Exactly solvable pieces for the spin-3/2 Heisenberg model on the diamond-decorated CdSO₄ net, J = (1, 1, 1, 1)

Spins 3/2 sit on the infinite CdSO₄ net with every bond replaced by a bonded pair of sites, each joined to both its ends. Its 3D cell has ten sites (A1, A2, B1 to B4, C1 to C4), and B1(−1,0,0) is B1 shifted by (−1,0,0) cells. Each cell's 20 bonds form four symmetry classes:
class 1, J₁ = 1: A1–B1, A1–B1(−1,0,0), A1–B2, A1–B2(−1,0,0), A2–B3, A2–B3(0,1,0), A2–B4, A2–B4(0,1,0) (making one-dimensional strands)
class 2, J₂ = 1: B1–B2, B3–B4 (making dimers)
class 3, J₃ = 1: A1–C1, A1–C2, A1–C3(0,0,1), A1–C4(0,0,1), A2–C1, A2–C2, A2–C3, A2–C4 (making one-dimensional strands)
class 4, J₄ = 1: C1–C2, C3–C4 (making dimers)
H = Σ J Sᵢ·Sⱼ counts each bond once, with ħ = 1. Bound the ground-state energy per site, e.

Decimal bounds are rounded outwards (lower ones down, upper ones up). Gaps and percentages come from the printed numbers.

Let cₖ be the mean of ⟨S·S⟩ over class k. The classes have 4/5, 1/5, 4/5 and 1/5 bonds per site, so e = (4/5)c₁ + (1/5)c₂ + (4/5)c₃ + (1/5)c₄. An operator inequality on a small piece, averaged over its symmetry copies, constrains c₁, c₂, c₃ and c₄ in any state. Minimizing e under such constraints gives a lower bound. A piece's sites are numbered as listed, and a sum of spins shares its letter with its quantum number.

Single bonds allow −15/4 ≤ c₁, c₂, c₃, c₄ ≤ 9/4, so e ≥ −15/2, with the optimum c = (−15/4, −15/4, −15/4, −15/4).

Stars.
(a) On the three-arm star {B1, A1, B2, A1(1,0,0)}, K = S₂+S₃+S₄ and T = S₁+K give S₁·K = (1/2)T(T+1) − (1/2)K(K+1) − 15/8, with minimum −33/4 at (K, T) = (9/2, 3) (next −27/4 at (7/2, 2), then −21/4 at (5/2, 1)). Its bonds 1–2, 1–4 (class 1) and 1–3 (class 2) give 2c₁ + c₂ ≥ −33/4, which the last optimum's −45/4 violates.
(b) The three-arm star {C1, A1, A2, C2} has the levels of (a). Its bonds 1–2, 1–3 (class 3) and 1–4 (class 4) give 2c₃ + c₄ ≥ −33/4, which the last optimum's −45/4 violates.
(c) On the eight-arm star {A1, B1, B2, C1, C2, B1(−1,0,0), B2(−1,0,0), C3(0,0,1), C4(0,0,1)}, K = S₂+…+S₉ and T = S₁+K give S₁·K = (1/2)T(T+1) − (1/2)K(K+1) − 15/8, with minimum −39/2 at (K, T) = (12, 21/2) (next −18 at (11, 19/2), then −33/2 at (10, 17/2)). Its bonds 1–2, 1–3, 1–6, 1–7 (class 1) and 1–4, 1–5, 1–8, 1–9 (class 3) give 4c₁ + 4c₃ ≥ −39/2, which the last optimum's −30 violates.
By (a), (b) and (c), e = (1/5)(2c₁ + c₂) + (1/5)(2c₃ + c₄) + (1/10)(4c₁ + 4c₃) ≥ −33/20 − 33/20 − 39/20 = −21/4, now at c = (−9/4, −15/4, −21/8, −3).

Simplices.
(d) On the triangle {A1, B1, B2}, T = S₁+S₂+S₃ gives S₁·S₂ + S₁·S₃ + S₂·S₃ = (1/2)T(T+1) − 45/8, with minimum −21/4 at T = 1/2 (next −15/4 at 3/2, then −5/4 at 5/2). Its bonds 1–2, 1–3 (class 1) and 2–3 (class 2) give 2c₁ + c₂ ≥ −21/4, which the last optimum's −33/4 violates.
(e) The triangle {A2, C1, C2} has the levels of (d). Its bonds 1–2, 1–3 (class 3) and 2–3 (class 4) give 2c₃ + c₄ ≥ −21/4, which the last optimum's −33/4 violates.
By (c), (d) and (e), e = (1/10)(4c₁ + 4c₃) + (1/5)(2c₁ + c₂) + (1/5)(2c₃ + c₄) ≥ −39/20 − 21/20 − 21/20 = −81/20, now at c = (−9/4, −3/4, −21/8, 0).

Complete multipartite pieces gain nothing, as c = (−9/4, −3/4, −21/8, 0) still satisfies both inequalities kept for these pieces: 4c₃ ≥ −12, from equal weights on the square {A1, A2, C1, C2} (opposite corners first); and 4c₁ ≥ −12, from equal weights on the square {A1, A1(1,0,0), B1, B2} (opposite corners first).

Pieces with weighted inner bonds.
(f) On the four-triangle windmill {A1, B1, B2, C1, C2, B1(−1,0,0), B2(−1,0,0), C3(0,0,1), C4(0,0,1)}, K = S₂+S₃, L = S₄+S₅, M = S₆+S₇, N = S₈+S₉, P = K+L+M+N and T = S₁+P give 2S₁·P + S₈·S₉ + S₆·S₇ + S₄·S₅ + S₂·S₃ = T(T+1) − P(P+1) + (1/2)N(N+1) + (1/2)M(M+1) + (1/2)L(L+1) + (1/2)K(K+1) − 75/4, with minimum −30 at (K, L, M, N, P, T) = (2, 2, 2, 2, 8, 13/2), (2, 2, 2, 3, 9, 15/2), (2, 2, 3, 3, 10, 17/2), (2, 3, 3, 3, 11, 19/2) and (3, 3, 3, 3, 12, 21/2) (next −29), up to swapping like groups of sites. Its four class-1, two class-2, four class-3 and two class-4 bonds, counted with their weights, give 8c₁ + 2c₂ + 8c₃ + 2c₄ ≥ −30, which the last optimum's −81/2 violates.
By (f), e = (1/10)(8c₁ + 2c₂ + 8c₃ + 2c₄) ≥ −3, now at c = (−9/4, 9/4, −21/8, 9/4).

Trial states give upper bounds.
Put B1, B2, B3, B4, C1, C2, C3 and C4 down and A1 and A2 up in every cell. Then 8 of 8, 0 of 2, 8 of 8 and 0 of 2 bonds are antiparallel, so c = (−9/4, 9/4, −9/4, 9/4) and e ≤ −27/10 = −2.7.
On each antiparallel bond, with i up and j down, now apply exp(−2iθ SˣᵢSʸⱼ), and write s = sin θ, u = cos θ. These gates commute, and a partner of spin S shortens a site's mean spin by u^(2S). Summing 2S over a site's partners gives m = 24 (A1, A2) and 6 (B1, B2, B3, B4, C1, C2, C3, C4). With g = uᵐ⁻¹, a gated bond's ⟨S·S⟩ is multiplied by gᵢgⱼ + s(gᵢ + gⱼ), and any other's by u^(2S) for each partner that its ends don't share:
  c₁ = −(9/4)u²⁸ − (9/4)su⁵ − (9/4)su²³
  c₂ = 9/4
  c₃ = −(9/4)u²⁸ − (9/4)su⁵ − (9/4)su²³
  c₄ = 9/4
At s = 0.07, c ≈ (−2.4049, 2.25, −2.4049, 2.25) and e ≤ −2.9478.
Or isolate the braced square {C1, C2, A1, A2} and the bonds {B1, B2}, {B3, B4} and {C3, C4}, repeated in every cell. Rotation-averaged ground states make all other bonds vanish. On {C1, C2, A1, A2}, K = S₃+S₄ and T = S₁+S₂+K give S₁·S₂ + S₁·K + S₂·K = (1/2)T(T+1) − (1/2)K(K+1) − 15/4, with minimum −39/4 at (K, T) = (3, 0). So e ≤ (−39/4 − 3 × 15/4)/10 = −21/10 = −2.1.

Each row keeps the pieces above it, except in the last column. Gaps run from the exact fractions above to the −2.9478 of the gated state, relative to its magnitude.
pieces added | inequalities kept for these pieces (the strongest for each left side) | e ≥ | gap | e ≥ from these and single bonds
single bonds | 8 | −7.5000 | 154% | −7.5000
stars | 11 | −5.2500 | 78% | −5.2500
simplices | 2 | −4.0500 | 37% | −5.1000
complete multipartite pieces | 2 | −4.0500 | 37% | −6.3000
pieces with weighted inner bonds | 110 | −3.0000 | 1.8% | −3.0000
The last column also rests on:
  for simplices, e = (2/5)c₁ + (2/5)c₃ + (1/5)(2c₁ + c₂) + (1/5)(2c₃ + c₄) ≥ −3/2 − 3/2 − 21/20 − 21/20 = −51/10
  for complete multipartite pieces, e = (1/5)c₂ + (1/5)c₄ + (1/5)(4c₃) + (1/5)(4c₁) ≥ −3/4 − 3/4 − 12/5 − 12/5 = −63/10
Of the inequalities kept in all rows together, 117 aren't printed above, as no bound in the table needs them.

So −3.0000 ≤ e ≤ −2.9478. With e ≤ −2.9478, single bonds and the lettered inequalities force c₁ ≤ 0.441; c₃ ≤ 0.441.

Varying J₂ alone also uses:
  8c₁ + 6c₂ + 8c₃ + 2c₄ ≥ −39, from weights 3 (6–7, 8–9), 2 (1–2, 1–3, 1–4, 1–5, 1–6, 1–7, 1–8, 1–9) and 1 (2–3, 4–5) on the four-triangle windmill {A1, C1, C2, C3(0,0,1), C4(0,0,1), B1, B2, B1(−1,0,0), B2(−1,0,0)}
  16c₁ + 6c₂ + 16c₃ + 4c₄ ≥ −123/2, from weights 4 (1–2, 1–3, 1–4, 1–5, 1–6, 1–7, 1–8, 1–9), 3 (6–7, 8–9) and 2 (2–3, 4–5) on the four-triangle windmill {A1, C1, C2, C3(0,0,1), C4(0,0,1), B1, B2, B1(−1,0,0), B2(−1,0,0)}
The bound is then a broken line:
J₂ | optimal c | e ≥
0 to 1 | (−9/4, 9/4, −15/8, −3/4) | −69/20 + (9/20)J₂
1 to 3/2 | (−3/2, −3/4, −15/8, −3/4) | −57/20 − (3/20)J₂
3/2 to 2 | (−3/4, −11/4, −15/8, −3/4) | −9/4 − (11/20)J₂